Local energies of the XYZ chain

Each site n ∈ ℤ has a spin ½, with Pauli matrices Xₙ, Yₙ, Zₙ, and

H = Σₙ [ZₙZₙ₊₁ + 0.5 YₙYₙ₊₁ + 2 XₙXₙ₊₁].

Bound the ground-state energy per site, e, by Barta's inequality with Jastrow functions.

Bounds are rounded outwards (lower ones down, upper ones and ⟨H⟩ up), but a fraction's decimal after ≈ is rounded to the nearest. Gaps come from the printed bounds.

Turning sites 1, 3, … by π about z leaves no positive off-diagonal element. The ground state is then nonnegative, so for any ψ > 0, e is an average of the local energy Hψ/ψ per site over configurations, and at least its minimum.

For ψ = 1 the local energy is −0.5 on the repeated pattern ↑, −3.5 on ↑↓, −2.5 on ↑↑↓ and −2 on ↑↑↑↓, and a search of all patterns finds nothing lower than −3.5.

For ψ = Πₙ u^((1/2) ZₙZₙ₊₁), lowering Zₙ and lowering Zₙ₊₁ multiplies ψ by u^(−Zₙ₋₁ − Zₙ₊₂); lowering Zₙ and raising Zₙ₊₁, by u^(−Zₙ₋₁ + Zₙ₊₂) (with the values before the move).

pattern | local energy | at u = 7/9
↑ | 1 − 1.5u⁻² | −1.4796
↑↓ | −1 − 2.5u² | −2.5123
↑↑↓ | −2 − 0.5u² | −2.3025
↑↑↑↓ | −2 | −2.0000
↑↑↓↓ | −1.25u⁻² − 0.75u² | −2.5200

Each piece of the local energy depends on at most four consecutive spins, so a configuration is a path through overlapping words, and the lowest is a cycle. The table shows a few, including the lowest from a search of them all, the pattern ↑↑↓↓, so e ≥ −3334/1323 ≈ −2.5200.

A matrix-product state of bond dimension 32 gives e ≤ −2.273. Each row below optimizes one factor for every product of z components of its type and of even degree. The factors printed above were simplified, so a row of the same type can do better. A gap is the distance to −2.273 as a fraction of |e| ≈ 2.273.

products | factors | e ≥ | gap | some lowest patterns | ⟨H⟩ in ψ | time
pairs, distance ≤ 1 | 1 | −2.517 | 11% | ↑↓, ↑↑↓↓ | −2.240 | 0.01 s
pairs, distance ≤ 2 | 2 | −2.463 | 8.4% | ↑, ↑↓, ↑↑↓↓ | −2.262 | 0.01 s
pairs, distance ≤ 3 | 3 | −2.407 | 5.9% | ↑, ↑↓, ↑↑↓↓ | −2.257 | 0.01 s
pairs, distance ≤ 4 | 4 | −2.373 | 4.4% | ↑↓, ↑↑↓↓, ↑↑↓↑↓↓ | −2.263 | 0.02 s
pairs, distance ≤ 5 | 5 | −2.370 | 4.3% | ↑, ↑↓, ↑↑↓↓ | −2.263 | 0.06 s
pairs, distance ≤ 6 | 6 | −2.367 | 4.1% | ↑↓, ↑↑↓↓, ↑↑↑↑↓↓↓↓ | not computed | 0.2 s
degree ≤ 4, distance ≤ 5 | 15 | −2.317 | 1.9% | ↑, ↑↓, ↑↑↓↓ | −2.2705 | 0.2 s
degree ≤ 4, distance ≤ 6 | 26 | −2.307 | 1.5% | ↑↓, ↑↑↓↓, ↑↑↓↑↓↓ | not computed | 1 s

So local energies and that state give −2.307 ≤ e ≤ −2.273. The lower bound comes from the optimized factors of the row “degree ≤ 4, distance ≤ 6”, by a separate certificate that is not printed. For comparison, locally translation-invariant density matrices on seven spins give e ≥ −2.301 (0.5 s), a gap of 0.028, which is 1.2 times narrower than the 0.034 of local energies. Altogether, with those density matrices, −2.301 ≤ e ≤ −2.273.